Bazley's bounds for two electrons on a 4-sphere, with truncated Coulomb repulsion

Two electrons on the surface of a 4-sphere in ℝ⁵ have H = −½(∇₁² + ∇₂²) + V, with V = 3/(0.5 + r) along the chord r, for unit radius. E is the second level of symmetry ¹P°, whose states are functions of r times z₁ + z₂.

Bounds are rounded outwards (lower ones down, upper ones up). Gaps and other percentages come from the printed numbers.

Write the state as f(r) times the free state with orbital momenta 0 and 1. On f, H = 2 + K + V, and means ⟨…⟩ have the weight r³(4 − r²)² on [0, 2]. Here Krᵏ = ¼k(k + 8) rᵏ − k(k + 2) rᵏ⁻², so Kr² = −8 + 5r² and Kr⁴ = −24r² + 12r⁴. ⟨Krᵏ⟩ = 0 and ⟨r⟩ = 128/105 give ⟨r²⟩ = 8/5, ⟨r³⟩ = 512/231, ⟨r⁴⟩ = 16/5, ⟨r⁵⟩ = 2048/429, ⟨r⁶⟩ = 256/35, ⟨r⁷⟩ = 8192/715, ⟨r⁸⟩ = 128/7 and ⟨r⁹⟩ = 32768/1105.

K has eigenfunctions f₀ = 1, f₁ = 1 − (5/8)r² and f₂ = 1 − (3/2)r² + (7/16)r⁴, at 0, 5 and 12, and ⟨f₁²⟩ = ⟨1 − (5/4)r² + (25/64)r⁴⟩ = 1 − 2 + 5/4 = 1/4 and ⟨f₂²⟩ = ⟨1 − 3r² + (25/8)r⁴ − (21/16)r⁶ + (49/256)r⁸⟩ = 1 − 24/5 + 10 − 48/5 + 7/2 = 1/10. If P projects on the first n, Schwarz's inequality gives Bazley's V ≥ P(PV⁻¹P)⁻¹P. K plus this smaller operator is an n × n matrix with all other levels untouched, so its levels are lower bounds. V⁻¹ = (0.5 + r)/3 needs
⟨f₀|0.5 + r|f₀⟩ = ⟨1/2 + r⟩ = 1/2 + 128/105 = 361/210
⟨f₀|0.5 + r|f₁⟩ = ⟨1/2 + r − (5/16)r² − (5/8)r³⟩ = 1/2 + 128/105 − 1/2 − 320/231 = −64/385
⟨f₁|0.5 + r|f₁⟩ = ⟨1/2 + r − (5/8)r² − (5/4)r³ + (25/128)r⁴ + (25/64)r⁵⟩ = 2507/5720
⟨f₀|0.5 + r|f₂⟩ = ⟨1/2 + r − (3/4)r² − (3/2)r³ + (7/32)r⁴ + (7/16)r⁵⟩ = −256/15015
⟨f₁|0.5 + r|f₂⟩ = ⟨1/2 + r − (17/16)r² − (17/8)r³ + (11/16)r⁴ + (11/8)r⁵ − (35/256)r⁶ − (35/128)r⁷⟩ = −128/2145
⟨f₂|0.5 + r|f₂⟩ = ⟨1/2 + r − (3/2)r² − 3r³ + (25/16)r⁴ + (25/8)r⁵ − (21/32)r⁶ − (21/16)r⁷ + (49/512)r⁸ + (49/256)r⁹⟩ = 1715/9724.
Normalized, V⁻¹ ≈ [[0.5730, −0.1108, −0.01797], [−0.1108, 0.5844, −0.1258], [−0.01797, −0.1258, 0.5879]], which is inverted before rounding.
For n = 2, inverting and adding K gives [[1.8116, 0.3436], [0.3436, 6.7764]], with second eigenvalue 4.294 + √(2.4824² + 0.3436²) ≈ 6.800 < 12, so E − 2 ≥ 6.800.
For n = 3, inverting and adding K gives [[1.822, 0.375, 0.136], [0.375, 6.871, 0.412], [0.136, 0.412, 13.793]], with second eigenvalue 6.873 < 21, so E − 2 ≥ 6.873.

Rayleigh–Ritz in the same functions gives upper bounds. Here are the bounds on E − 2, with gaps relative to V's shift of this level, about 1.89.
n | lower | upper | gap
2 | 6.800 | 6.926 | 6.7%
3 | 6.873 | 6.893 | 1.1%
4 | 6.8844 | 6.8901 | 0.30%
8 | 6.88935 | 6.88961 | 0.014%
16 | 6.8895891 | 6.8895963 | 0.00038%
32 | 6.88959606 | 6.88959621 | 7.9×10⁻⁶%
The last step divides the gap by 0.00038/(7.9×10⁻⁶) ≈ 48, and 97% of the rest is the lower bound's, measured from the middle of the final enclosure. Inner projections and Rayleigh–Ritz on 12 powers of r, odd ones included (70 ms), give 6.88959620566 ≤ E − 2 ≤ 6.88959620574. Altogether 8.88959620566 ≤ E ≤ 8.88959620574.